A sum of squares for three coupled anharmonic coordinates

(a) A particle in three dimensions has H = −∇² + V with V = 9x²z² + 4y⁴ + z⁴/4 + 9x² + xy/4 + 2yz − z²/2 (ħ²/2m = 1). E₀ is its lowest energy. Enclose E₀ between a sum of squares and a Gaussian.
(b) As in (a), with V = 9x²z² + 4y⁴ + z⁴/2 + 9x² + xy/4 + 2yz − z²/2.
(c) As in (a), with V = 9x²z² + 4y⁴ + 4z⁴ + 9x² + xy/4 + 2yz − z²/2.

Bounds are rounded outwards (lower ones down, upper ones up). Gaps and percentages come from the rounded numbers as printed.

(a) For any real vector field W, H = ΣAᵢ†Aᵢ + U with Aᵢ = ∂ᵢ + Wᵢ and U = V + div W − |W|². So E₀ ≥ min U.

W = (x/2, y/2, z/2) has div W = 3/2 and |W|² = x²/4 + y²/4 + z²/4, so
  U = 9x²z² + 4y⁴ + z⁴/4 + 35x²/4 + xy/4 − y²/4 + 2yz − 3z²/4 + 3/2
    = 4(y² − z²/8 − 5/32)² + (3/16)(z² − 29/12)² + 9x²z² + (yz + 1)² + (35/4)(x + y/70)² + 559y²/560 − 133/192
and E₀ ≥ −133/192 > −0.70.

W = (11x/4, y, z/4) has div W = 4 and |W|² = 121x²/16 + y² + z²/16, so
  U = 9x²z² + 4y⁴ + z⁴/4 + 23x²/16 + xy/4 − y² + 2yz − 9z²/16 + 4
    = 4(y² − z²/12 − 1/4)² + (2/9)(z² − 153/64)² + 9x²z² + (2/3)(yz + 3/4)² + (23/16)(x + 2y/23)² + (91/92)(y + 46z/91)² + 22z²/273 + 4311/2048
and E₀ ≥ 4311/2048 > 2.10.

Upper bound. Let ψ² be Gaussian with covariance C = [[α, κ, λ], [κ, β, ν], [λ, ν, δ]] and mean 0, so that its kinetic energy is tr C⁻¹/4. Here ⟨V⟩ = 9αδ + 18λ² + 12β² + 3δ²/4 + 9α + κ/4 + 2ν − δ/2. With α = 1/8, β = 1/4, δ = 1/2, κ = 0, λ = 0 and ν = −1/10, E₀ ≤ (2 + 25/23 + 25/46) + (9/16 + 3/4 + 3/16 + 9/8 − 1/5 − 1/4) = 5341/920 < 5.81.

So 2.10 ≤ E₀ ≤ 5.81, a gap of 54% of the zero-point energy (6.86). Numerically (uncertified) E₀ ≈ 5.660. On the same scale the lower bounds −0.70 and 2.10 miss it by 93% and 52%, and the upper by 2.2%.

(b) W = (x, y, z) has div W = 3 and |W|² = x² + y² + z², so
  U = 9x²z² + 4y⁴ + z⁴/2 + 8x² + xy/4 − y² + 2yz − 3z²/2 + 3
    = 4(y² − z²/8 − 1/4)² + (7/16)(z² − 2)² + 9x²z² + (yz + 1)² + 8(x + y/64)² + 511y²/512
and E₀ ≥ 0.

W = (14x/5, 7y/5, 2z/5) has div W = 23/5 and |W|² = 196x²/25 + 49y²/25 + 4z²/25, so
  U = 9x²z² + 4y⁴ + z⁴/2 + 29x²/25 + xy/4 − 49y²/25 + 2yz − 33z²/50 + 23/5
    = 4(y² − z²/16 − 271/800)² + (31/64)(z² − 1727/1550)² + 9x²z² + (1/2)(yz + 5/4)² + (29/25)(x + 25y/232)² + (1367/1856)(y + 696z/1367)² + 323z²/5468 + 68409/24800
and E₀ ≥ 68409/24800 > 2.75.

Upper bound. Here ⟨V⟩ = 9αδ + 18λ² + 12β² + 3δ²/2 + 9α + κ/4 + 2ν − δ/2. With α = 3/20, β = 1/5, δ = 2/5, κ = 0, λ = 0 and ν = −1/25, E₀ ≤ (5/3 + 125/98 + 125/196) + (27/50 + 12/25 + 6/25 + 27/20 − 2/25 − 1/5) = 21719/3675 < 5.91.

So 2.75 ≤ E₀ ≤ 5.91, a gap of 48% of the zero-point energy (6.55). Numerically (uncertified) E₀ ≈ 5.796. On the same scale the lower bounds 0.00 and 2.75 miss it by 88% and 47%, and the upper by 1.7%.

(c) W = (3x/2, 3y/2, 3z/2) has div W = 9/2 and |W|² = 9x²/4 + 9y²/4 + 9z²/4, so
  U = 9x²z² + 4y⁴ + 4z⁴ + 27x²/4 + xy/4 − 9y²/4 + 2yz − 11z²/4 + 9/2
    = 4(y² − z²/8 − 13/32)² + (63/16)(z² − 13/28)² + 9x²z² + (yz + 1/2)² + (27/4)(x + y/54)² + (431/432)(y + 216z/431)² + 215z²/862 + 307/112
and E₀ ≥ 307/112 > 2.74.

W = (17x/6, 3y/2, 3z/2) has div W = 35/6 and |W|² = 289x²/36 + 9y²/4 + 9z²/4, so
  U = 9x²z² + 4y⁴ + 4z⁴ + 35x²/36 + xy/4 − 9y²/4 + 2yz − 11z²/4 + 35/6
    = 4(y² − z²/8 − 11/32)² + (63/16)(z² − 115/252)² + 9(xz − 1/72)² + (yz + 1/2)² + (35/36)(x + 9y/70 + 9z/70)² + (271/560)(y + z)² + 17293/4032
and E₀ ≥ 17293/4032 > 4.28.

Upper bound. Here ⟨V⟩ = 9αδ + 18λ² + 12β² + 12δ² + 9α + κ/4 + 2ν − δ/2. With α = 3/20, β = 1/5, δ = 1/5, κ = 0, λ = 0 and ν = −3/200, E₀ ≤ (5/3 + 2000/1591 + 2000/1591) + (27/100 + 12/25 + 12/25 + 27/20 − 3/100 − 1/10) < 6.64.

So 4.28 ≤ E₀ ≤ 6.64, a gap of 35% of the zero-point energy (6.74). Numerically (uncertified) E₀ ≈ 6.538. On the same scale the lower bounds 2.74 and 4.28 miss it by 56% and 34%, and the upper by 1.5%.